Weighted clusters for the transverse-field Ising antiferromagnet on the hexagonal pyrochlore lattice, J = (1, 1), h = 2

Spins 1/2 with Pauli matrices X, Y, Z sit on the infinite hexagonal pyrochlore lattice (corner-sharing tetrahedra on the sites of hexagonal diamond). Its 3D cell has eight sites (A1 to A6, B1, B2), and A2(1,1,0) is A2 shifted by (1,1,0) cells. Each cell's 24 bonds form two symmetry classes:
class 1, J₁ = 1: A1–A2, A1–A2(1,1,0), A1–A3, A1–A3(1,0,0), A2–A3, A2–A3(0,−1,0), A4–A5, A4–A5(0,1,0), A4–A6, A4–A6(1,1,0), A5–A6, A5–A6(1,0,0) (making sheets)
class 2, J₂ = 1: A1–B1(1,0,0), A1–B2, A2–B1(0,−1,0), A2–B2, A3–B1, A3–B2, A4–B1, A4–B2(0,1,1), A5–B1, A5–B2(0,0,1), A6–B1, A6–B2(−1,0,1) (making a connected net)
H = Σ J ZᵢZⱼ − h Σ Xᵢ counts each bond once, with h = 2. Bound the ground-state energy per site, e.

Bounds are rounded outwards (lower ones down, upper ones up). Unless stated otherwise, gaps and percentages come from the printed numbers.

Let z₁, z₂ be the means of ⟨ZZ⟩ over each class and x(A), x(B) those of ⟨X⟩ over each letter's sites. Then e = 1.5 z₁ + 1.5 z₂ − 1.5 x(A) − 0.5 x(B). A site's X term anticommutes with its half of its bonds, of norm 3 at an A site and 3 at a B site. Their squares add, so e ≥ −(3/4)√(2² + 3²) − (1/4)√(2² + 3²) ≥ −3.6056.

Any state bounds e from above. These repeat a unit along the given cell vectors, perhaps with commuting or disjoint gates on top, so that interval arithmetic can evaluate them on the infinite lattice.
optimized unit | repeated by | e ≤
eight unentangled spins | (1,0,0) (0,1,0) (0,0,1) | −2 + 10⁻⁶
eight spins with 24 commuting gates exp(−iθSᶻSᶻ), one a bond, in local axes | (1,0,0) (0,1,0) (0,0,1) | −2.2363
one 16-site cluster | (1,2,0) (1,1,−1) (1,0,0) | −2.1621
one 16-site and one 8-site cluster joined by six 4-site gates | (2,1,0) (1,2,0) (0,0,1) | −2.2436

For Anderson's cluster bound, spread one cell's total couplings, 12 for z₁, 12 for z₂, −12 for x(A) and −4 for x(B), over the matching terms in a cluster, to make an operator W. Averaged over its symmetry copies, ⟨W⟩ = 8e in the ground state, so e ≥ λ/8 for its lowest eigenvalue λ. The weights can be tuned, and other terms added with weights that cancel over equivalent places, since neither changes that average. These are six of 50 clusters tried with tuned weights, each the best trade-off of bound and simplicity in its size range, except V, picked as a weaker contrast:
I, a tetrahedron with one of its twelve neighbours: A1, A2, A3, B2, B1(0,−1,0)
II, A1 with its six neighbours: A1, B2, B1(1,0,0), A2, A3, A3(1,0,0), A2(1,1,0)
III, a tetrahedron with five of its twelve neighbours: A1, A2, A3, B2, B1(0,−1,0), A3(0,−1,0), A1(−1,−1,0), A5(0,0,−1), A6(1,0,−1)
IV, a class-2 bond with its eight neighbours and one further site: A1, B1(1,0,0), A6(1,0,0), B2, A6(1,0,−1), A3(1,0,0), A2(1,1,0), A2, A3, A4(1,0,0), A5(1,0,0)
V, a tetrahedron with three of its twelve neighbours and four further sites: A1, A2, A3, B2, B1, B1(1,0,0), B1(0,−1,0), A5, A4(0,−1,0), A6(1,0,0), B2(0,0,1)
VI, A1 with its six neighbours and six further sites: A1, B2, B1(1,0,0), A6(1,0,0), A6(1,0,−1), A2, A3, A3(1,0,0), A2(1,1,0), A4(1,0,0), A5(1,0,0), A5(0,0,−1), A4(0,−1,−1)

The table has certified lower bounds on e, with the number of free weights in brackets. The gap is from a row's best bound to the best trial state's energy, relative to that energy's magnitude, 2.2436.
cluster | sites | bonds by class | equal weights | tuned weights | added pair terms | added three-site terms | gap | seconds
I | 5 | 3+4 | −2.4269 | −2.3613 (5) | −2.3265 (11) | −2.3265 (22) | 3.7% | <0.1
II | 7 | 6+6 | −2.3490 | −2.3041 (3) | −2.2883 (7) | −2.2882 (16) | 2.0% | 0.3
III | 9 | 7+8 | −2.3756 | −2.2944 (12) | −2.2736 (34) | −2.2727 (143) | 1.3% | 21
IV | 11 | 9+10 | −2.3603 | −2.2835 (17) | −2.2659 (63) | not run | 0.99% | 35
V | 11 | 6+12 | −2.4341 | −2.3552 (2) | −2.3176 (4) | −2.3169 (6) | 3.3% | 1
VI | 13 | 12+12 | −2.3289 | −2.2807 (9) | −2.2650 (30) | not run | 0.95% | 19
On VI, tuned weights close 57% of the gap from −2.3289 and added pair terms 18%. The 9 sites of III beat the 11 of V by 0.0442.

Number the sites of III from 1 to 9. Each row's terms share its weight evenly.
for | terms | equal weight | mean in a ground state of that W | tuned weight
z₁ | 1–2, 2–3 | 24/7 | −0.214 | 5.42
z₁ | 1–3 | 12/7 | −0.197 | 1.4
z₁ | 2–6, 2–7 | 24/7 | −0.217 | 4.43
z₁ | 6–7 | 12/7 | −0.198 | 0.63
z₁ | 8–9 | 12/7 | −0.294 | 0.12
z₂ | 1–4, 3–4 | 3 | −0.159 | 3.88
z₂ | 2–4 | 1.5 | −0.169 | 3.46
z₂ | 2–5 | 1.5 | −0.161 | 2.2
z₂ | 4–8, 4–9 | 3 | −0.205 | 1.19
z₂ | 5–6, 5–7 | 3 | −0.153 | 1.27
x(A) | 1, 3 | −24/7 | 0.901 | −1.88
x(A) | 2 | −12/7 | 0.812 | −9.87
x(A) | 6, 7 | −24/7 | 0.903 | −0.25
x(A) | 8, 9 | −24/7 | 0.910 | 0
x(B) | 4 | −2 | 0.870 | −3.79
x(B) | 5 | −2 | 0.931 | −0.21
Equal weights let x(A) be 0.812 on site 2 but 0.910 on the equivalent site 8. Tuning gives these two terms the weights −9.9 and 0, and both means become 0.898 in a mixture of the tuned W's lowest states. With these rounded weights, interval Cholesky factorization proves W ≥ −18.3563, so e ≥ −2.2946. The table's −2.2944 comes from a separate certificate, with the weights tuned to seven decimals.

That optimum still tells apart operators that the lattice makes equivalent. Added terms equalize the sets (a) and (b) in turn, each the best of up to four tried, using eight of the 22 further free weights.
set | added terms | mean just before its turn | weight
(a) | Y₁Y₄, Y₃Y₄ | 0.233 | 1.3
(a) | Y₂Y₄ | 0.188 | −0.06
(a) | Y₂Y₅ | 0.175 | −0.1
(a) | Y₄Y₈, Y₄Y₉ | 0.134 | −1.58
(a) | Y₅Y₆, Y₅Y₇ | 0.281 | 0.44
(b) | Y₁Y₂, Y₂Y₃ | 0.173 | −0.98
(b) | Y₁Y₃ | 0.291 | 0.54
(b) | Y₂Y₆, Y₂Y₇ | 0.173 | 0
(b) | Y₆Y₇ | 0.288 | 0.23
(b) | Y₈Y₉ | 0.304 | 0.21
The 16 earlier weights are now 4.43, 1.68, 4.83, 1, 0.06, 4.99, 3.31, 2.32, −0.55, 1.93, −1.41, −9.72, −0.67, −0.2, −3.71, −0.29. With this rounding, W ≥ −18.1976, so e ≥ −2.2747, a gain of 0.0199. With unrounded weights, the two steps bring 51% and 49% of the gain. The table's −2.2736 comes from a separate certificate, with all 34 free weights tuned to seven decimals.

The best lower bound is the table's entry for VI with added pair terms, whose certificate isn't printed. So −2.2650 ≤ e ≤ −2.2436, which is 0.2436 to 0.2650 below the unentangled state's −2.
uncertified mean | optimum of cluster VI | best trial state | difference × coefficient in e
z₁ | −0.1605 | −0.1339 | 0.0399
z₂ | −0.1375 | −0.1336 | 0.0059
x(A) | 0.9066 | 0.9212 | −0.0219
x(B) | 0.9159 | 0.9214 | −0.0028
The last column adds up to 0.0211, which differs from cluster VI's gap of 0.0214 owing to rounding.

Retuning cluster IV, without added terms, at other values of h gives these bounds, beside its uncertified means:
h | e ≥ | z₁ | z₂ | x(A) | x(B)
0.5 | −1.1114 | −0.29 | −0.29 | 0.49 | 0.44
1 | −1.4338 | −0.23 | −0.22 | 0.77 | 0.74
1.5 | −1.8421 | −0.19 | −0.18 | 0.86 | 0.85
2.5 | −2.7419 | −0.15 | −0.13 | 0.93 | 0.93
3 | −3.2107 | −0.13 | −0.12 | 0.95 | 0.95
4 | −4.1668 | −0.11 | −0.10 | 0.96 | 0.97
Used as a trial state at another h, the original ground state has energy e + (−0.75 x(A) − 0.25 x(B))(h − 2), which can't be below that row's bound. Since e ≤ −2.2436, h = 4 gives 0.75 x(A) + 0.25 x(B) ≤ (−4.1668 + 2.2436)/(−2) ≤ 0.962 and h = 1 gives 0.75 x(A) + 0.25 x(B) ≥ (−1.4338 + 2.2436)/1 ≥ 0.809.